Replacing the long-range repulsion in a 13-dot piece of the square lattice by a short-range lower bound

The dots, with one orbital each, lie on a square grid:

 1   2       3   4
 5   6   7   8   9  10
    11  12  13

The 16 nearest-neighbour bonds are 1–2, 3–4, 5–6–7–8–9–10, 11–12–13, 1–5, 2–6, 3–8, 4–9, 6–11, 7–12 and 8–13. The Hamiltonian is H = −t Σ hᵢⱼ + U Σ nᵢ↑nᵢ↓ + Σ Vᵢⱼnᵢnⱼ, where hᵢⱼ = Σσ (c†ᵢσ cⱼσ + h.c.) hops along a bond. Here t = 1 and U = 12, so energies are in units of t. The last sum has each pair of dots once. At r spacings apart, Vᵢⱼ is 4/r rounded to 0.01.

E₀ is the lowest energy of this finite extended Hubbard model with three electrons. How much of the repulsion can a short-range model keep, while staying below it as an operator?

Bounds are rounded outwards (lower ones down, upper ones up), and the uniform repulsion W is rounded down. Errors come from the printed numbers.

Up to one-body terms the repulsion is ½Σᵢⱼ Vᵢⱼnᵢnⱼ, with Vᵢᵢ = U. Some of its rows are:
dot 1: 12.00, 4.00, 1.33, 1.00, 4.00, 2.83, 1.79, 1.26, 0.97, 0.78, 1.79, 1.41, 1.11
dot 2: 4.00, 12.00, 2.00, 1.33, 2.83, 4.00, 2.83, 1.79, 1.26, 0.97, 2.00, 1.79, 1.41
dot 3: 1.33, 2.00, 12.00, 4.00, 1.26, 1.79, 2.83, 4.00, 2.83, 1.79, 1.41, 1.79, 2.00
dot 4: 1.00, 1.33, 4.00, 12.00, 0.97, 1.26, 1.79, 2.83, 4.00, 2.83, 1.11, 1.41, 1.79
dot 5: 4.00, 2.83, 1.26, 0.97, 12.00, 4.00, 2.00, 1.33, 1.00, 0.80, 2.83, 1.79, 1.26
dot 6: 2.83, 4.00, 1.79, 1.26, 4.00, 12.00, 4.00, 2.00, 1.33, 1.00, 4.00, 2.83, 1.79

Put xᵢ = nᵢ − ρᵢ, with ρ = (0.41, 0.19, 0.11, 0.26, 0.27, 0.18, 0.16, 0.16, 0.34, 0.24, 0.17, 0.34, 0.17) rounded from the density of H's numerical ground state, so that Σxᵢ = 0; all eigenvalues below are on such neutral vectors. If V − W is positive semidefinite on them, dropping ½x·(V − W)x can only lower the energy. This is Onsager's argument, and it leaves the repulsion W and a one-body potential. The simpler model's ground state, tried in the full H, also gives an upper bound. A uniform on-site W can be as large as V's least eigenvalue, 6.287, whose charge pattern is (0.09, −0.11, −0.14, 0.12, −0.14, 0.42, −0.45, 0.49, −0.25, 0.11, −0.23, 0.35, −0.25). With W = 6.28, the dropped term's mean in H's numerical ground state is spread over V's eigenvectors as follows.

eigenvalue v | ⟨x²⟩ along it | ½(v − 6.28)⟨x²⟩
6.287 | 0.2041 | 0.001
6.653 | 0.2223 | 0.041
6.952 | 0.2775 | 0.093
7.763 | 0.2265 | 0.168
7.854 | 0.2211 | 0.174
8.111 | 0.2252 | 0.206
8.811 | 0.2359 | 0.299
9.522 | 0.2026 | 0.328
10.418 | 0.1587 | 0.328
11.489 | 0.1515 | 0.395
14.327 | 0.0650 | 0.262
19.101 | 0.0342 | 0.219

A small semidefinite program then chooses, for each of three ranges, a W that is positive semidefinite on neutral vectors and makes that mean nearly least, and V − W ⪰ 0 is checked exactly after rounding. The longest-ranged W is not shown. The table has each entry where some W isn't 0.

dot or pair | V | W on-site | W up to one bond
1 | 12.00 | 6.81 | 9.56
2 | 12.00 | 7.21 | 8.85
3 | 12.00 | 6.29 | 9.14
4 | 12.00 | 7.96 | 7.76
5 | 12.00 | 7.49 | 8.12
6 | 12.00 | 5.07 | 7.77
7 | 12.00 | 6.83 | 7.30
8 | 12.00 | 4.66 | 8.58
9 | 12.00 | 6.32 | 7.67
10 | 12.00 | 8.77 | 9.87
11 | 12.00 | 7.54 | 8.67
12 | 12.00 | 5.82 | 8.26
13 | 12.00 | 7.64 | 8.37
1–2 | 4.00 | 0 | 1.47
1–5 | 4.00 | 0 | 1.18
2–6 | 4.00 | 0 | 0.99
3–4 | 4.00 | 0 | 1.20
3–8 | 4.00 | 0 | 1.39
4–9 | 4.00 | 0 | 0.14
5–6 | 4.00 | 0 | 0.30
6–7 | 4.00 | 0 | 0.96
6–11 | 4.00 | 0 | 0.73
7–8 | 4.00 | 0 | 0.85
7–12 | 4.00 | 0 | 0.41
8–9 | 4.00 | 0 | 0.90
8–13 | 4.00 | 0 | 1.17
9–10 | 4.00 | 0 | 1.16
11–12 | 4.00 | 0 | 1.21
12–13 | 4.00 | 0 | 1.10

Each interacting model's energy is certified by Cholesky factorization in every spin sector, in about 0.1 s. The best determinant found gives −1.341, which is 0.148 above the last row's upper bound. Errors are measured from that bound, as shares of this correlation energy.

W | largest eigenvalue of V − W | dropped term's mean in H's state | Σ⟨nᵢ↑nᵢ↓⟩ in the simpler model | E₀ ≥ | E₀ ≤ | lower bound's error
none (Hartree) | 19.10 | 9.499 | 0.22 | −12.700 | 1.726 | 7575%
uniform on-site | 12.82 | 2.514 | 0.02 | −4.360 | −0.921 | 1940%
on-site | 12.36 | 1.899 | 0.04 | −3.901 | −0.771 | 1630%
up to one bond | 8.91 | 0.748 | 0.01 | −2.330 | −1.361 | 568%
up to two bonds | 4.74 | 0.281 | 0.01 | −1.786 | −1.472 | 201%
all of V | 0.00 | 0.000 | 0.01 | −1.490 | −1.489 | –

Cutting V off in the fluctuations x, while keeping the one-body potential, isn't safe. Taking U alone or U and the bonds' Vᵢⱼ as W leaves least eigenvalues of −5.71 and −4.89 in V − W, and gives energies of about 2.205 and −0.617, both above E₀.